Two bosons and an impurity in a one-dimensional trap

Two identical bosons A of mass 1 and an atom B of mass 2 move on a continuous line, each in a harmonic trap with ħ = ω = 1. Pairs repel by gδ(x − x′), with g(AA) = 3 and g(AB) = 1. E is the third level of odd parity of the internal motion, without the centre of mass's ½.

Bounds are rounded outwards (lower ones down, upper ones up). Gaps come from the printed numbers.

In mass-scaled coordinates this is a plane oscillator, where a pair of reduced mass μ makes a δ line of strength γ = g√μ: 3√(1/2) = 2.1213 for AA and 1√(2/3) = 0.81650 for AB. Each ordering fills a wedge of angle φ, with cos²φ = (1/2) × (2/3)/1² = 1/3 (54.736°) for AAB and cos²φ = (2/3) × (2/3)/2² = 1/9 (70.529°) for ABA. Free levels are 2, 4, 4, 6, 6, 6, 8, 8, …, and hard cores on all three pairs give 3 + 180°/54.736° in AAB, so 4 ≤ E ≤ 6.289.

In the free states with (3, 0) and (1, 2) quanta along and across AA, √π V = 2.1213 × [[1, 0], [0, 1/2]] + 2 × 0.81650 × [[7/27, −0.0642], [−0.0642, 11/18]] ≈ [[2.545, −0.105], [−0.105, 2.059]], with eigenvalues 2.037 and 2.567, so first order estimates 4 + 2.567/√π = 5.448.

Weinstein weakens each line by letting it act on only n Hermite modes. With G their free resolvent, each negative eigenvalue of 1/γ + G(ε) is a level lifted above ε. Take ε = 4.48 and the mode x exp(−x²/2), which leaves 2.98 for the motion across. On one line G = Γ(−1.24)/2Γ(−0.74) = −0.4333. Between lines whose directions differ by θ, √π G = Σⱼ C(2j, j) 4⁻ʲ cos²ʲ⁻¹θ (cos²θ − 2j sin²θ)/(2j + 2 − ε):
AA and AB, θ = 54.736°: √(1/3) × [−1/2.48 + (1/2)/0.48 − (7/24)/1.52 − (55/432)/3.52 − (175/3456)/5.52 + …], so the whole series gives G = 0.1295
AB and the other AB, θ = 180° − 70.529°: −√(1/9) × [−1/2.48 + (5/6)/0.48 − (31/216)/1.52 − (235/11664)/3.52 − 0.00263/5.52 + …], so G = −0.2317.
On AA and the normalized sum of the AB modes (whose coupling to AA gains √2), 1/γ + G = [[0.4714 − 0.4333, 0.1831], [0.1831, 1.2247 − 0.4333 − 0.2317]], with eigenvalues −0.020 and 0.618. Of three free levels under 4.48, two can stay, so E ≥ 4.48. At 4.53, [[0.104, 0.138], [0.138, 0.656]] lifts zero of three, too few.

Rayleigh–Ritz with polynomials in each wedge's polar coordinates gives upper bounds. Gaps are relative to the shift from 4, about 0.853.
n | trial functions | lower | upper | gap | time
1 | hard cores | 4.48 | 6.29 | 212% | 80 ms
2 | 12 | 4.84 | 5.68 | 98% | 90 ms
4 | 40 | 4.85250 | 4.85327 | 0.090% | 0.098 s
8 | 84 | 4.853163 | 4.853249 | 0.010% | 0.13 s
16 | 180 | 4.853236 | 4.853249 | 0.0015% | 0.24 s
32 | 288 | 4.8532466 | 4.8532485 | 0.00022% | 0.56 s
So 4.8532466 ≤ E ≤ 4.8532485. Eight modes give 4.487 without AA (whose trial ⟨V⟩ is 0.309) and 4.599 without AB (whose trial ⟨V⟩ is 0.288).

The same methods enclose the other low levels of this symmetry.
level | free | bounds (lower at n = 8) | all cores hard
lowest | 2 | [2.945652, 2.945688] | 1 + 180°/54.736° ≈ 4.289 in AAB
second | 4 | [4.850243, 4.850280] | 1 + 360°/70.529° ≈ 6.104 in ABA
fourth | 6 | [6.456708, 6.456709] | 1 + 360°/54.736° ≈ 7.577 in AAB
fifth | 6 | [6.78515, 6.78544] | 3 + 360°/70.529° ≈ 8.104 in ABA
sixth | 6 | [6.819368, 6.819373] | 5 + 180°/54.736° ≈ 8.289 in AAB

Scaling all couplings:
g(AA), g(AB) | lower at n = 16 | upper
0.3, 0.1 | 4.1358576 | 4.1358577
1.5, 0.5 | 4.5387945 | 4.5387964
6, 2 | 5.291882 | 5.291913
30, 10 | 6.024083 | 6.024119